Proving the ground-state spin of a square-planar d⁶ complex as the hopping varies

The cluster has seven orbitals and 10 electrons, with model parameters in eV:
- ion A: orbitals xz, yz, xy, z² and x²−y² at ε = −25.2, with x²−y² raised by 2; U = 6, J = 0.8
- ligand L: orbitals z² and x²−y² at ε = 0; no interaction
Each atom has Σ εᵢnᵢ + U Σ nᵢ↑nᵢ↓, plus Kanamori's (U − 5J/2)nᵢnⱼ − 2J Sᵢ·Sⱼ + J(c†ᵢ↑c†ᵢ↓cⱼ↓cⱼ↑ + h.c.) for each pair of its orbitals. The hopping −t Σσ (c†ᵢσ cⱼσ + h.c.) has t = 0.8 for A(z²)–L(z²); t = 1.36 for A(x²−y²)–L(x²−y²). Ligand orbitals are named after the d orbitals whose symmetry they share.

Let H(λ) be this Hamiltonian with every hopping multiplied by λ. E(S) is the finite model's lowest energy with 10 electrons and total spin S. Which spin is lowest at each point of 1 ≤ λ ≤ 2?

Lower bounds are rounded down, intervals where the spin is proved are rounded inwards, and those that contain a crossing outwards. Percentages come from the printed intervals.

Values on a grid prove nothing in between, but each E is a minimum of functions linear in λ, and so is concave. It therefore lies above the chord through any two lower bounds, between their points, and below the straight line ⟨H(λ)⟩ of any one trial state, whose slope is that state's hopping energy per unit λ. The lower bounds below come from verified Cholesky factorizations (the numbers of multiplets are 210 for S = 1 and 35 for S = 2; 0.1 s in all), and the lines from the lowest state at each point, rounded upwards.

λ | E(1) ≥ | line above E(1) | E(2) ≥ | line above E(2) | other spins ≥
1 | −89.8181 | −87.3443 − 2.4737λ | −90.2777 | −89.0768 − 1.2007λ | −88.6738
1.367 | −90.7622 | −87.1234 − 2.6618λ | −90.7618 | −88.8158 − 1.4235λ | −89.7832
1.4 | −90.8502 | −87.1034 − 2.6762λ | −90.8091 | −88.7934 − 1.4397λ | −89.8872
2 | −92.5234 | −86.7508 − 2.8862λ | −91.7454 | −88.4232 − 1.661λ | −91.8709

The lines above E(1) from λ = 1.4 and 2 meet at λ ≈ 1.67905, at a height of −91.5969. The nearest rival chord, under E(2), is at −91.2446 there and clears both ends too, so S = 1 on that whole interval. Between λ = 1 and 1.367, the chord under E(1) minus the line −89.0768 − 1.2007λ above E(2) goes from 0.4594 to −0.0440431, which gives S = 2 from 1 up to 1.334. Between λ = 2 and 1.4, the chord under E(2) minus the line −86.7508 − 2.8862λ above E(1) goes from 0.7778 to −0.01762, which gives S = 1 from 2 down to 1.414. The points were chosen one at a time, each near the middle of a long stretch that was still open. Using every interval's chords and the lines from its two ends, they decide this much:

point added | proved | share of the range left open
1 and 2 | S = 2 on (1, 1.3); S = 1 on (1.46, 2) | 16%
1.4 | S = 2 on (1, 1.3638); S = 1 on (1.3696, 2) | 0.58%
1.367 | S = 2 on (1, 1.36658); S = 1 on (1.3668, 2) | 0.022%

The quintet and the triplet cross somewhere in 1.36658 ≤ λ ≤ 1.36680. At λ = 1.367 their lines' slopes are −1.4235 and −2.6618, so raising λ favours the triplet.